LiHe⁴⁺ at a bond length of 2.5: bounding the mean distance from the nucleus of charge 2 from both sides by a moment bootstrap

An electron moves around two fixed nuclei on the z axis: A, of charge 3, at z = −1.25, and B, of charge 2, at z = 1.25. Its distances are a from A and b from B. E is the ground-state energy. In atomic units, without the constant Coulomb energy between A and B,
  H = −∇²/2 + V, with V = −3/a − 2/b.
Take it as known from a trial state that E ≤ −5.30329. The trial state's other means are not bounds, however. The task is to bound the mean distance from the nucleus of charge 2 in the exact state, without a basis set.

Use the prolate spheroidal coordinates λ = 2(a + b)/5 and μ = 2(a − b)/5, and let p = λ² − μ², so that λ ≥ 1, −1 ≤ μ ≤ 1 and V = 4μ/(5p) − 4λ/p. The lowest state is unique and has no nodes, so it is a function of λ and μ. With Δ = ∇²,
  |∇λ|² = 16(λ² − 1)/(25p), |∇μ|² = 16(1 − μ²)/(25p), ∇λ·∇μ = 0, Δλ = 32λ/(25p), Δμ = −32μ/(25p).
The quantity to bound is the mean of O = 5λ/4 − 5μ/4. In the trial state, which comes from a large variational calculation, this mean is about 2.526 (computed).

Let ψ be the lowest state, ⟨X⟩ the mean of X with weight |ψ|², and g = ∇ ln ψ. For any function f, ⟨f(H − E)⟩ = 0, which after integrating by parts reads
  ⟨f|g|²/2 + f(V − E) − Δf/4⟩ = 0.
For any vector field Y, integrating by parts gives
  ⟨Y·g + div Y/2⟩ = 0,
where div(h∇v) = ∇h·∇v + hΔv. Here Y and ∇f must stay bounded near the charges, have no jumps, and grow at most like a power, so that no boundary term is left. The bootstrap keeps a few of these identities, forgets that they come from a wave function, and allows any probability distribution of the configuration and of g that satisfies them. The bound is the most extreme mean of any allowed distribution. An identity that this distribution already satisfies can't improve it alone. One that it violates may not either, if other distributions tie with it. To prove a bound, add the identities with multipliers, so that f and Y become sums. Completing the square in g gives
  ⟨f(V − E) − Δf/4 + div Y/2 − |Y|²/(2f)⟩ ≤ 0, provided that f ≥ 0.
As f ≥ 0, this stays true with E raised to −5.30329. Call the function in these brackets U. Then if O + U ≥ C everywhere, ⟨O⟩ ≥ C, and if O − U ≤ C everywhere, ⟨O⟩ ≤ C. “Proved” means that this was verified rigorously for all configurations by Bernstein subdivision. Proved bounds are rounded outwards. Limits are for ε → 0⁺, and a vanishing probability can still add to a mean that is large there. The distributions are rounded, so they meet even the kept identities only to within about 3% of their terms.

Each round scans a list of 26 simple identities for single additions, taking each f with its matching Y. It also looks for groups, by adding all the identities up to some degree and, if they gain, dropping the least useful in turn. It sets aside additions that gain too little, are numerically doubtful, or would bring more than 6 new identities or 14 in all. Of the rest it keeps the one with the largest estimate of ln(old gap/new gap)/(n + 1), even if another has a better bound. Here n is the number of identities added, and the gap is to the trial state's mean of O. Any other additions shown are picked afterwards, and only if their bounds are worse and don't nearly tie. The tests on the distributions also come afterwards, and play no part in the choice.

First the lower bound. Start with (1) and (2):
  (1) f = 1: ⟨|g|²⟩/2 + 4⟨μ/p⟩/5 − 4⟨λ/p⟩ − E = 0.
  (2) Y = ∇λ: ⟨∇λ·g⟩ + 16⟨λ/p⟩/25 = 0.
With f = 0.005 and Y = 0.04∇λ, ⟨O⟩ ≥ 0 is proved.
The allowed distribution with the smallest ⟨O⟩ is about this one (computed), which no wave function has:
  probability 1 at λ = 1.064, μ = 1 (on the axis, 0.080 from B), with g = −8∇λ

Round 1. Some of the candidate identities, tested on this distribution with E = −5.30329:
  (3) Y = ∇μ: ⟨∇μ·g⟩ − 16⟨μ/p⟩/25 = 0.
    Here the left side is 0 − 4.84 ≈ −4.84.
  (4) f = μ: ⟨μ|g|²⟩/2 + 8⟨μ/p⟩/25 − 4⟨λμ/p⟩ + 4⟨μ²/p⟩/5 − E⟨μ⟩ = 0.
    Here the left side is 20.5 + 2.4 − 32.2 + 6.1 + 5.3 ≈ 2.1.
  (5) Y = μ∇μ: ⟨μ∇μ·g⟩ + 8⟨1/p⟩/25 − 24⟨μ²/p⟩/25 = 0.
    Here the left side is 0 + 2.42 − 7.27 ≈ −4.85.
  (6) Y = λ∇μ: ⟨λ∇μ·g⟩ − 16⟨λμ/p⟩/25 = 0.
    Here the left side is 0 − 5.16 ≈ −5.16.
  (7) f = λ: ⟨λ|g|²⟩/2 − 8⟨λ/p⟩/25 − 4⟨λ²/p⟩ + 4⟨λμ/p⟩/5 − E⟨λ⟩ = 0.
    Here the left side is 21.8 − 2.6 − 34.3 + 6.4 + 5.6 ≈ −3.1.
  (8) Y = λ∇λ: ⟨λ∇λ·g⟩ + 24⟨λ²/p⟩/25 − 8⟨1/p⟩/25 = 0.
    Here the left side is −5.45 + 8.23 − 2.42 ≈ 0.36.
Adding identities to those kept so far would give (computed):
  (3): ⟨O⟩ ≥ 0.11
  (4) and (5): ⟨O⟩ ≥ 2.07
  (6): ⟨O⟩ ≥ 0.12
  (7) and (8): ⟨O⟩ ≥ 0.11
Keep (4) and (5). Leaving one of them out would give, for example (computed):
  (5) alone: ⟨O⟩ ≥ 1.42
  (4) alone: no gain (meaning under about 1% of what is left to gain)
With f = 0.77 + 0.16μ and Y = 2.7∇λ − 2.3μ∇μ, ⟨O⟩ ≥ 2.06 is proved.
The allowed distribution with the smallest ⟨O⟩ is about this one (computed), which no wave function has:
  probability 0.79 at λ = 1.129, μ = −0.88 (0.31 from A), with g = −4.29∇λ − 3.22∇μ
  probability 0.21 at λ = 1.141, μ = 0.84 (0.38 from B), with g = −2.99∇λ + 2.14∇μ

Round 2. Some of the candidate identities, tested on this distribution with E = −5.30329:
  (7) as above.
    Here the left side is 4.74 − 0.70 − 9.89 − 0.99 + 6.00 ≈ −0.84.
  (8) as above.
    Here the left side is −1.58 + 2.37 − 0.62 ≈ 0.17.
  (6) as above.
    Here the left side is −0.667 + 0.788 ≈ 0.121.
  (9) Y = μ∇λ: ⟨μ∇λ·g⟩ + 16⟨λμ/p⟩/25 = 0.
    Here the left side is 0.877 − 0.788 ≈ 0.089.
  (3) as above.
    Here the left side is −0.592 + 0.700 ≈ 0.108.
  (10) Y = μ³∇μ: ⟨μ³∇μ·g⟩ + 24⟨μ²/p⟩/25 − 8⟨μ⁴/p⟩/5 = 0.
    Here the left side is 0.58 + 1.41 − 1.80 ≈ 0.19.
Adding identities to those kept so far would give (computed):
  (7) and (8): ⟨O⟩ ≥ 2.13
  (6): no gain
  (9): ⟨O⟩ ≥ 2.07
  (3): no gain
  (10): ⟨O⟩ ≥ 2.27
Keep (10). With f = 0.8 + 0.16μ and Y = 2.74∇λ + (μ³ − 3.3μ)∇μ, ⟨O⟩ ≥ 2.25 is proved.
The allowed distribution with the smallest ⟨O⟩ is about this one (computed), which no wave function has:
  probability 0.62 at λ = 1.09, μ = −0.77 (0.40 from A), with g = −4.05∇λ − 3.08∇μ
  probability 0.28 at λ = 1.19, μ = −1 (on the axis, 0.24 from A), with g = −4.28∇λ − 3.59∇μ
  probability 0.1 at λ = 1.103, μ = 0.68 (0.53 from B), with g = −3.01∇λ + 2.12∇μ

Round 3. Some of the candidate identities, tested on this distribution with E = −5.30329:
  (9) as above.
    Here the left side is 1.12 − 1.01 ≈ 0.11.
  (3) as above.
    Here the left side is −0.739 + 0.886 ≈ 0.147.
  (7) as above.
    Here the left side is 4.68 − 0.67 − 9.41 − 1.26 + 5.94 ≈ −0.72.
  (11) f = λ²: ⟨λ²|g|²⟩/2 + 8⟨1/p⟩/25 − 24⟨λ²/p⟩/25 − 4⟨λ³/p⟩ + 4⟨λ²μ/p⟩/5 − E⟨λ²⟩ = 0.
    Here the left side is 5.3 + 0.6 − 2.3 − 10.6 − 1.4 + 6.7 ≈ −1.7.
  (12) Y = μ²∇μ: ⟨μ²∇μ·g⟩ + 16⟨μ/p⟩/25 − 32⟨μ³/p⟩/25 = 0.
    Here the left side is −0.45 − 0.89 + 1.42 ≈ 0.08.
  (6) as above.
    Here the left side is −0.80 + 1.01 ≈ 0.21.
  (13) Y = λ²∇λ: ⟨λ²∇λ·g⟩ + 32⟨λ³/p⟩/25 − 16⟨λ/p⟩/25 = 0.
    Here the left side is −1.76 + 3.41 − 1.33 ≈ 0.32.
Adding identities to those kept so far would give (computed):
  (9): ⟨O⟩ ≥ 2.269
  (3): ⟨O⟩ ≥ 2.270
  (6): ⟨O⟩ ≥ 2.271
  (3), (7), (11) and (12): ⟨O⟩ ≥ 2.497
  (11) and (13): no gain
Keep (3), (7), (11) and (12). Leaving one of them out would give, for example (computed):
  (3), (7) and (11) alone: ⟨O⟩ ≥ 2.358
  (3), (7) and (12) alone: ⟨O⟩ ≥ 2.367
With f = 2.5977 − 0.29λ + 0.196μ + 0.04λ² and Y = 8.306∇λ + (5.9 − 5.36μ − 5.4μ² − 1.97μ³)∇μ, ⟨O⟩ ≥ 2.495 is proved.
The allowed distribution with the smallest ⟨O⟩ is about this one (computed), which no wave function has:
  probability 0.467 at λ = 1.152, μ = −0.91 (0.30 from A), with g = −3.88∇λ − 3.64∇μ
  probability 0.38 at λ = 1.17, μ = −0.6 (0.71 from A), with g = −3.78∇λ − 3.46∇μ
  probability 0.097 at λ = 1.7, μ = −1 (on the axis, 0.88 from A), with g = −4.1∇λ − 3.87∇μ
  probability 0.045 at λ = 1, μ = −0.953 (between A and B, 0.059 from A), with g = −3.84∇λ − 3.61∇μ
  probability 0.007 at λ = 1.18, μ = −0.9 (0.35 from A), with g = −3.89∇λ − 3.65∇μ
  probability 0.004 at λ = 1, μ = 0.84 (between A and B, 0.20 from B), with g = −3.31∇λ + 1.43∇μ

Round 4. Some of the candidate identities, tested on this distribution with E = −5.30329:
  (14) f = λμ: ⟨λμ|g|²⟩/2 + 4⟨λμ²/p⟩/5 − 4⟨λ²μ/p⟩ − E⟨λμ⟩ = 0.
    Here the left side is −4.45 + 1.28 + 8.23 − 5.13 ≈ −0.07.
  (15) Y = λμ∇λ: ⟨λμ∇λ·g⟩ + 24⟨λ²μ/p⟩/25 − 8⟨μ/p⟩/25 = 0.
    Here the left side is 1.48 − 1.98 + 0.51 ≈ 0.01.
  (16) Y = λ²∇μ: ⟨λ²∇μ·g⟩ − 16⟨λ²μ/p⟩/25 = 0.
    Here the left side is −1.34 + 1.32 ≈ −0.02.
  (9) as above.
    Here the left side is 1.16 − 1.15 ≈ 0.01.
  (17) Y = λμ∇μ: ⟨λμ∇μ·g⟩ + 8⟨λ/p⟩/25 − 24⟨λμ²/p⟩/25 = 0.
    Here the left side is 0.88 + 0.68 − 1.54 ≈ 0.02.
  (6) as above.
    Here the left side is −1.16 + 1.15 ≈ −0.01.
Adding identities to those kept so far would give (computed):
  (16): ⟨O⟩ ≥ 2.4981
  (9): ⟨O⟩ ≥ 2.4992
  (6): ⟨O⟩ ≥ 2.4995
  (17): ⟨O⟩ ≥ 2.4978
  (14), (15) and (17): ⟨O⟩ ≥ 2.5064
Keep (14), (15) and (17). Leaving one of them out would give, for example (computed):
  (14) and (15) alone: ⟨O⟩ ≥ 2.4993
  (14) and (17) alone: ⟨O⟩ ≥ 2.4997
With f = 2.2 − 0.324λ + 0.18μ + 0.045λ² + 0.26λμ and Y = (6.758 + 1.16λμ)∇λ + (4.8 − 4.7μ + 1.1λμ − 4.5μ² − 1.59μ³)∇μ, ⟨O⟩ ≥ 2.5054 is proved.

Now the upper bound. Start with (1) and (2).
No bound is found with these alone, so the search first adds (5) and (7).
With f = 0.24λ − 0.08 and Y = 0.7∇λ − 0.9μ∇μ, ⟨O⟩ ≤ 2.83 is proved.
The allowed distribution with the largest ⟨O⟩ is about this one (computed), which no wave function has:
  probability 0.59 at λ = 1.089, μ = −0.88 (0.26 from A), with g = −3.86∇λ − 4.37∇μ
  probability 0.41 at λ = 1.49, μ = −1 (on the axis, 0.61 from A), with g = −2.52∇λ − 3.24∇μ
  probability 0.07ε at λ = 1/ε + 1, μ = 0 (far away, in the midplane), with g = 0

Round 1. Some of the candidate identities, tested on this distribution with E = −5.30329:
  (4) as above.
    Here the left side is −3.69 − 0.51 + 7.50 + 1.16 − 4.93 ≈ −0.47.
  (9) as above.
    Here the left side is 1.24 − 1.20 ≈ 0.04.
  (8) as above.
    Here the left side is −1.70 + 2.35 − 0.57 ≈ 0.08.
  (6) as above.
    Here the left side is −0.99 + 1.20 ≈ 0.21.
  (3) as above.
    Here the left side is −0.90 + 1.02 ≈ 0.12.
  (11) as above.
    Here the left side tends to +∞.
  (13) as above.
    Here the left side is −2.25 + 3.88 − 1.32 ≈ 0.31.
Adding identities to those kept so far would give (computed):
  (9): ⟨O⟩ ≤ 2.802
  (3): ⟨O⟩ ≤ 2.785
  (4), (6), (8) and (9): ⟨O⟩ ≤ 2.580
  (11) and (13): ⟨O⟩ ≤ 2.810
Keep (4), (6), (8) and (9). Leaving one of them out would give, for example (computed):
  (4), (8) and (9) alone: ⟨O⟩ ≤ 2.750
  (4), (6) and (9) alone: ⟨O⟩ ≤ 2.670
With f = 0.24 + 1.015λ − 1.234μ and Y = (1.67 + 3.62λ − 4.54μ)∇λ + (4λ − 4.73μ)∇μ, ⟨O⟩ ≤ 2.581 is proved.
The allowed distribution with the largest ⟨O⟩ is about this one (computed), which no wave function has:
  probability 0.949 at λ = 1.145, μ = −0.87 (0.34 from A), with g = −3.94∇λ − 3.51∇μ
  probability 0.028 at λ = 1.127, μ = −0.88 (0.31 from A), with g = −3.95∇λ − 3.51∇μ
  probability 0.013 at λ = 1.035, μ = 0.99 (0.056 from B), with g = −13.4∇λ + 7.88∇μ
  probability 0.01 at λ = 1, μ = −0.96 (between A and B, 0.050 from A), with g = −3.95∇λ − 3.5∇μ
  probability 0.073ε at λ = 1/ε + 1, μ = 0 (far away, in the midplane), with g = −3.57∇λ − 3.94∇μ

Round 2. Some of the candidate identities, tested on this distribution with E = −5.30329:
  (18) Y = μ²∇λ: ⟨μ²∇λ·g⟩ + 16⟨λμ²/p⟩/25 = 0.
    Here the left side is −1.13 + 1.15 ≈ 0.02.
  (12) as above.
    Here the left side is −0.74 − 0.97 + 1.46 ≈ −0.25.
  (3) as above.
    Here the left side is −0.972 + 0.973 ≈ 0.001.
Adding identities to those kept so far would give (computed):
  (18): ⟨O⟩ ≤ 2.576
  (12): ⟨O⟩ ≤ 2.541
  (3): no gain
Keep (12). With f = −0.0161 + 0.647λ − 0.57μ and Y = (0.697 + 2.1λ − 1.93μ)∇λ + (2.3λ − 2.24μ − 0.22μ²)∇μ, ⟨O⟩ ≤ 2.5414 is proved.
The allowed distribution with the largest ⟨O⟩ is about this one (computed), which no wave function has:
  probability 0.737 at λ = 1.127, μ = −0.76 (0.46 from A), with g = −3.95∇λ − 3.64∇μ
  probability 0.26 at λ = 1.146, μ = −1 (on the axis, 0.18 from A), with g = −3.89∇λ − 3.59∇μ
  probability 0.003 at λ = 1.07, μ = 1 (on the axis, 0.088 from B), with g = −9.55∇λ − 0.0094∇μ
  probability 0.085ε at λ = 1/ε + 1, μ = 0 (far away, in the midplane), with g = −3.25∇λ − 3.55∇μ

Round 3. Some of the candidate identities, tested on this distribution with E = −5.30329:
  (18) as above.
    Here the left side is −1.09 + 1.07 ≈ −0.02.
  (3) as above.
    Here the left side is −1.05 + 1.04 ≈ −0.01.
  (19) f = μ²: ⟨μ²|g|²⟩/2 − 8⟨1/p⟩/25 + 24⟨μ²/p⟩/25 − 4⟨λμ²/p⟩ + 4⟨μ³/p⟩/5 − E⟨μ²⟩ = 0.
    Here the left side is 3.28 − 0.61 + 1.41 − 6.66 − 1.02 + 3.65 ≈ 0.05.
  (15) as above.
    Here the left side is 1.34 − 2.01 + 0.52 ≈ −0.15.
  (11) as above.
    Here the left side tends to +∞.
  (13) as above.
    Here the left side tends to −∞.
Adding identities to those kept so far would give (computed):
  (18): ⟨O⟩ ≤ 2.5390
  (3): ⟨O⟩ ≤ 2.5390
  (15): no gain
  (3), (11), (18) and (19): ⟨O⟩ ≤ 2.5280
  (11) and (13): ⟨O⟩ ≤ 2.5380
Keep (3), (11), (18) and (19). Leaving one of them out would give, for example (computed):
  (3), (18) and (19) alone: ⟨O⟩ ≤ 2.5362
  (3), (11) and (19) alone: ⟨O⟩ ≤ 2.5360
With f = 1.09416 + 0.472λ − 1.1673μ + 0.019λ² − 0.398μ² and Y = (4.75537 + 1.775λ − 4.06μ − 1.6μ²)∇λ + (3.9 + 1.5λ − 4.971μ − 1.633μ²)∇μ, ⟨O⟩ ≤ 2.5282 is proved.
One more round was tried, but did not end in a better proved bound.

Together, 2.5054 ≤ ⟨O⟩ ≤ 2.5282.